Casimir bounds for Mn₁₂Cr₂ as a polyhedron of 4 triangles, 4 quadrilaterals and 4 pentagons

Sites 1…5, 7, 8, 9, 10, 12, 13, 14 are Mn²⁺ (s = 5/2); sites 6, 11 are Cr³⁺ (s = 3/2). H = Σ J Sᵢ·Sⱼ over 24 bonds (model values, cm⁻¹):
J = 4 on 1–6, 3–11, 5–6, 6–7, 6–9, 10–11, 11–12, 11–14
J = 3 on 1–2, 2–10, 3–4, 4–5, 7–13, 8–9, 8–12, 13–14
J = 2 on 1–4, 2–3, 2–4, 5–14, 7–8, 8–13, 9–10, 12–13
Bound E₀, the lowest of its 3.5×10¹⁰ energies, by splitting H into solvable pieces.

Bounds, including those in the coupled state's steps, are rounded outwards (lower ones down, upper ones up). Gaps, the slack and its shares come from the printed numbers.

If H is a sum of pieces, E₀ is at least the sum of their lowest eigenvalues. S(A) sums the spins on the sites A, so S(A)² = Σ s(s+1) + 2Σ Sᵢ·Sⱼ. Two such spins of sizes a and b, coupled to c (written a ⊗ b → c), have S(A)·S(B) = [c(c+1) − a(a+1) − b(b+1)]/2. Images are under the 4 symmetries generated by (1 7)(2 13)(3 12)(4 8)(5 9)(10 14) and (1 3)(2 4)(5 10)(6 11)(7 12)(8 13)(9 14).

Minimizing each bond, E₀ ≥ −8×3×(5/2)×(5/2 + 1) − 8×2×(5/2)×(5/2 + 1) − 8×4×(3/2)×(5/2 + 1) = −518. That would need S₂·S(1,3,4,10) = −4×8.75 = −35, below its minimum −27.5.

A star is a site with some of its neighbours. A linear program shares the couplings among stars:
  3 S₆·S(1,5,7,9) ≥ −3×(3/2)×(10 + 1) = −49.5; likewise S₁₁·S(3,10,12,14)
  S₁·S(2,4,6) ≥ −(5/2)×(13/2 + 1) = −18.75; likewise S₃·S(2,4,11), S₇·S(6,8,13) and S₁₂·S(8,11,13)
  S₂·S(1,3,10) ≥ −(5/2)×(15/2 + 1) = −21.25; likewise S₄·S(1,3,5), S₈·S(7,9,12) and S₁₃·S(7,12,14)
  S₂·S(1,4,10) ≥ −(5/2)×(15/2 + 1) = −21.25; likewise S₄·S(2,3,5), S₈·S(9,12,13) and S₁₃·S(7,8,14)
  S₅·S(4,6,14) ≥ −(5/2)×(13/2 + 1) = −18.75; likewise S₉·S(6,8,10), S₁₀·S(2,9,11) and S₁₄·S(5,11,13)
Pairs in several pieces get their full J: 3×1 = 3 on 1–2, 2–10; 2×1 = 2 on 1–4, 2–4, 5–14; 3 + 1 = 4 on 1–6, 5–6 (and pairs equivalent by symmetry). So E₀ ≥ −2×49.5 − 4×18.75 − 4×21.25 − 4×21.25 − 4×18.75 = −419. No weights do better: ⟨Sᵢ·Sⱼ⟩ = −8 on 1–2, 3–4, 5–14, 7–13, 8–12, 9–10; −6.25 on 1–4, 2–3, 2–4, 7–8, 8–13, 12–13; −4.5 on 1–6, 3–11, 6–7, 11–12; −7 on 2–10, 4–5, 8–9, 13–14; −3.75 on 5–6, 6–9, 10–11, 11–14 obeys all such inequalities at this energy. But it makes S(1,2,4)² = 26.25 + 2×(−8 − 2×6.25) = −14.75, below its minimum 0.75.

Adding triangles:
  4 S₆·S(1,5,7,9) ≥ −4×(3/2)×(10 + 1) = −66; likewise S₁₁·S(3,10,12,14)
  S₂·S(1,3,10) ≥ −(5/2)×(15/2 + 1) = −21.25; likewise S₄·S(1,3,5), S₈·S(7,9,12) and S₁₃·S(7,12,14)
  0.5 S(1,2,4)² ≥ 0.5×(1/2)×(3/2) = 0.375; likewise S(2,3,4)², S(7,8,13)² and S(8,12,13)²
  S₂·S(1,10) ≥ −(5/2)×(5 + 1) = −15; likewise S₄·S(3,5), S₈·S(9,12) and S₁₃·S(7,14)
  S₅·S(4,14) ≥ −(5/2)×(5 + 1) = −15; likewise S₉·S(8,10), S₁₀·S(2,9) and S₁₄·S(5,13)
Pairs in several pieces get their full J: 3×1 = 3 on 1–2, 2–10; 2×1 = 2 on 1–4, 2–4, 5–14 (and pairs equivalent by symmetry). Subtract the squares' s(s+1) terms, 6×8.75 = 52.5. So E₀ ≥ −2×66 − 4×21.25 + 4×0.375 − 4×15 − 4×15 − 52.5 = −388. Bicliques such as S(1,3)·S(2,4) gain nothing.

Any state's mean energy bounds E₀ from above. A collinear state with 2, 4, 6, 8, 11, 13 down frustrates 2–4, 5–14, 8–13, 9–10 and gives −8×18.75 − 8×15 − 4×12.5 + 4×12.5 = −270. In a coupled state Sᵢ acts as gᵢS(A) (projection theorem), with g = 1 at first. Joining A to B adds the energy K times the product S(A)·S(B), where K = Σ J gᵢgⱼ over the bonds between them:
  Align S(1,3,10) to 15/2: g = 1/3.
  Align S(6,11) to 3: g = 1/2.
  Align S(7,12,14) to 15/2: g = 1/3.
  S(7,12,14) with S₁₃, 15/2 ⊗ 5/2 → 5: product (30 − 63.75 − 8.75)/2 = −21.25, K = 2×3×(1/3) + 2×(1/3) = 8/3, energy −170/3; g scales by (63.75 − 21.25)/30 = 17/12 and −5/12.
  S(7,12,13,14) with S₉, 5 ⊗ 5/2 → 15/2: product (63.75 − 30 − 8.75)/2 = 12.5, K = 0, energy 0; g scales by (30 + 12.5)/63.75 = 2/3 and 1/3.
  S(1,3,10) with S₂, 15/2 ⊗ 5/2 → 5: product (30 − 63.75 − 8.75)/2 = −21.25, K = 2×3×(1/3) + 2×(1/3) = 8/3, energy −170/3; g scales by (63.75 − 21.25)/30 = 17/12 and −5/12.
  S(7,9,12,13,14) with S₈, 15/2 ⊗ 5/2 → 5: product (30 − 63.75 − 8.75)/2 = −21.25, K = 2×(17/54) + 3×(1/3) + 3×(17/54) + 2×(−5/18) = 109/54, energy −9265/216; g scales by (63.75 − 21.25)/30 = 17/12 and −5/12.
  S(1,2,3,10) with S₅, 5 ⊗ 5/2 → 15/2: product (63.75 − 30 − 8.75)/2 = 12.5, K = 0, energy 0; g scales by (30 + 12.5)/63.75 = 2/3 and 1/3.
  S(1,2,3,5,10) with S₄, 15/2 ⊗ 5/2 → 5: product (30 − 63.75 − 8.75)/2 = −21.25, K = 2×(17/54) + 2×(−5/18) + 3×(17/54) + 3×(1/3) = 109/54, energy −9265/216; g scales by (63.75 − 21.25)/30 = 17/12 and −5/12.
  S(1…5,10) with S(7,8,9,12,13,14), 5 ⊗ 5 → 10: product (110 − 30 − 30)/2 = 25, K = 2×2×(289/648)×(17/36) = 4913/5832, energy < 21.061; g scales by 1/2 and 1/2.
  S(1…5,7,8,9,10,12,13,14) with S(6,11), 10 ⊗ 3 → 7: product (56 − 110 − 12)/2 = −33, K = 6×4×(289/1296)×(1/2) + 2×4×(17/72)×(1/2) = 391/108, energy −4301/36.
So E₀ ≤ −2×170/3 − 2×9265/216 + 21.061 − 4301/36 < −297.53, with S = 7.

method | certified E₀ | relative gap to −316.51
24 bonds | ≥ −518.00 | 64%
+ 98 stars | ≥ −419.00 | 32%
+ 4 triangles | ≥ −388.00 | 23%
+ 6 bicliques | ≥ −388.00 | 23%
+ mixtures of S(A)², S(B)², S(A)·S(B) on pairs, ≤ 6 connected sites, stars or bicliques (0.6 s) | ≥ −341.54 | 7.9%
SDP, ⟨O†O⟩ ≥ 0 for O linear in the spins (28 moments, <0.1 s) | ≥ −406.24 | 28%
SDP, O quadratic (1127 moments, 2 s) | ≥ −320.34 | 1.2%
collinear | ≤ −270.00 | 15%
coupled | ≤ −297.53 | 6.0%
matrix-product state (80 multiplets kept, S = 5, 8 s) | ≤ −316.51 | 0

Uncertified ⟨Sᵢ·Sⱼ⟩, averaged over images, in the matrix-product state (coupled state in brackets): −5.84 (−6.89) on 1–2, −6.01 (−6.89) on 1–4, −3.69 (−3.68) on 1–6, 2.83 (5.90) on 2–4, −6.96 (−7.08) on 2–10, −3.73 (−3.79) on 5–6, −1.88 (5.27) on 5–14. The last split's slack, −316.51 + 388 = 71.49, divides among its pieces by how far their means in that state (from unrounded correlations) exceed their minima:
piece | mean | minimum | share with images
S₅·S(4,14) | −8.8 | −15 | 35%
0.5 S(1,2,4)² | 4.1 | 0.375 | 21%
4 S₆·S(1,5,7,9) | −59.3 | −66 | 19%
S₂·S(1,3,10) | −18.8 | −21.25 | 14%
S₂·S(1,10) | −12.8 | −15 | 12%
Rounding makes the shares total 101%.